Three lower bounds compared for a particle on the 4-sphere

(a) A particle on the unit 4-sphere has H = −∇² + V with V = 4 cos²θ (ħ²/2m = 1), where θ is the angle from a pole. E₀ is its lowest energy. Bound E₀ by a solvable potential, by a factorization and by Temple's inequality.
(b) As in (a), with V = 9 cos²θ.

Bounds are rounded outwards (lower ones down, upper ones up), and energy variances are rounded up. Gaps, percentages and ratios of misses come from the rounded numbers as printed.

(a) The ground state has no node, so work among functions of θ alone. Here ∇²ψ = ψ″ + 3ψ′ cot θ, with weight sin³θ. With c = cos θ ∈ [−1, 1], V = 4c².

Without V, level n is n(n + 3). Since
  V = 4c² ≥ 0
min–max gives E₀ ≥ 0.

For real W(θ), integrating ‖ψ′ + Wψ‖² by parts gives H = A†A + U, with A = d/dθ + W and U = V + div W − W², where div W = W′ + 3W cot θ. As A†A ≥ 0, E₀ ≥ inf U, and a number lies under U if the difference can be written with no negative term. With W = (bc³ + ac) sin θ, U = b²c⁸ + (2ab − b²)c⁶ + (a² − 2ab + 7b)c⁴ + (−a² + 5a − 3b + 4)c² − a, and inf U is largest near a = −0.733 and b = −0.0728. For W = (−7c³/100 − 11c/15) sin θ,
  div W = −49c⁴/100 − 1037c²/300 + 11/15 and W² = −49c⁸/10000 − 2933c⁶/30000 − 979c⁴/2250 + 121c²/225
  U = 49c⁸/10000 + 2933c⁶/30000 − 247c⁴/4500 + c²/180 + 11/15
  U − 183/250 = (c² − 1/3)²(49c⁴/10000 + 3031c²/30000 + 1073/90000) + 41c²/18000 + 7/810000 ≥ 0
so E₀ ≥ 183/250 = 0.732.

Let E₁ be the next level in this sector. Without V, level n is n(n + 3). Since
  V = 4c² ≥ 0
min–max gives E₁ ≥ 4. If E₁ ≥ ρ, then (H − E₀)(H − ρ) ≥ 0, so a state of mean energy η < ρ and variance σ² gives Temple's bounds η − σ²/(ρ − η) ≤ E₀ ≤ η.

For ψ = 1 − c²/3, (H − 1)ψ = −4c⁴/3 + c² − 1/3. Averaging over the normalized measure, ⟨cⁿ⁺²⟩/⟨cⁿ⟩ = (n + 1)/(n + 5) and odd moments vanish, so ⟨c²⟩ = 1/5, ⟨c⁴⟩ = 3/35, ⟨c⁶⟩ = 1/21 and ⟨c⁸⟩ = 1/33. Then
  ‖ψ‖² = ⟨c⁴/9 − 2c²/3 + 1⟩ = 1/105 − 2/15 + 1 = 92/105
  (ψ, (H − 1)ψ) = ⟨4c⁶/9 − 5c⁴/3 + 10c²/9 − 1/3⟩ = 4/189 − 1/7 + 2/9 − 1/3 = −44/189
  ‖(H − 1)ψ‖² = ⟨16c⁸/9 − 8c⁶/3 + 17c⁴/9 − 2c²/3 + 1/9⟩ = 16/297 − 8/63 + 17/105 − 2/15 + 1/9 = 692/10395
so η = 1 + (−44/189)/(92/105) = 152/207 and σ² = (692/10395)/(92/105) − (55/207)² < 0.00539. Thus E₀ ≥ 152/207 − 0.00539/(4 − 152/207) > 0.73264.

So 0.73264 ≤ E₀ ≤ 0.73430, a gap of 0.23% of the zero-point energy. Numerically (uncertified) E₀ ≈ 0.734111. On the same scale the lower bounds 0.00000, 0.73200 and 0.73264 miss it by 100%, 0.29% and 0.20%, and the upper by 0.026%. Here Temple's inequality comes 0.002111/0.001471 ≈ 1.4 times closer than the factorization.

(b) With c = cos θ ∈ [−1, 1], V = 9c².

Without V, level n is n(n + 3). Since
  V = 9c² ≥ 0
min–max gives E₀ ≥ 0.

With W = ac sin θ, U = a²c⁴ + (−a² + 5a + 9)c² − a, and inf U is largest near a = −1.48. For W = −(3c/2) sin θ,
  div W = 3/2 − 15c²/2 and W² = 9c²/4 − 9c⁴/4
  U = 9c⁴/4 − 3c²/4 + 3/2
  U − 23/16 = 9c⁴/4 − 3c²/4 + 1/16 = (9/4)(c² − 1/6)² ≥ 0
so E₀ ≥ 23/16 = 1.4375.

Without V, level n is n(n + 3). Since
  V = 9c² ≥ 0
min–max gives E₁ ≥ 4.

For ψ = 1 − 2c²/3, (H − 2)ψ = −6c⁴ + 11c²/3 − 2/3. Averaging over the normalized measure, ⟨cⁿ⁺²⟩/⟨cⁿ⟩ = (n + 1)/(n + 5) and odd moments vanish, so ⟨c²⟩ = 1/5, ⟨c⁴⟩ = 3/35, ⟨c⁶⟩ = 1/21 and ⟨c⁸⟩ = 1/33. Then
  ‖ψ‖² = ⟨4c⁴/9 − 4c²/3 + 1⟩ = 4/105 − 4/15 + 1 = 27/35
  (ψ, (H − 2)ψ) = ⟨4c⁶ − 76c⁴/9 + 37c²/9 − 2/3⟩ = 4/21 − 76/105 + 37/45 − 2/3 = −17/45
  ‖(H − 2)ψ‖² = ⟨36c⁸ − 44c⁶ + 193c⁴/9 − 44c²/9 + 4/9⟩ = 12/11 − 44/21 + 193/105 − 44/45 + 4/9 = 347/1155
so η = 2 + (−17/45)/(27/35) = 367/243 and σ² = (347/1155)/(27/35) − (119/243)² < 0.15. Thus E₀ ≥ 367/243 − 0.15/(4 − 367/243) > 1.4500.

So 1.4500 ≤ E₀ ≤ 1.5103, a gap of 4.0% of the zero-point energy. Numerically (uncertified) E₀ ≈ 1.50480. On the same scale the lower bounds 0.0000, 1.4375 and 1.4500 miss it by 100%, 4.5% and 3.6%, and the upper by 0.37%. Here Temple's inequality comes 0.0673/0.0548 ≈ 1.2 times closer than the factorization.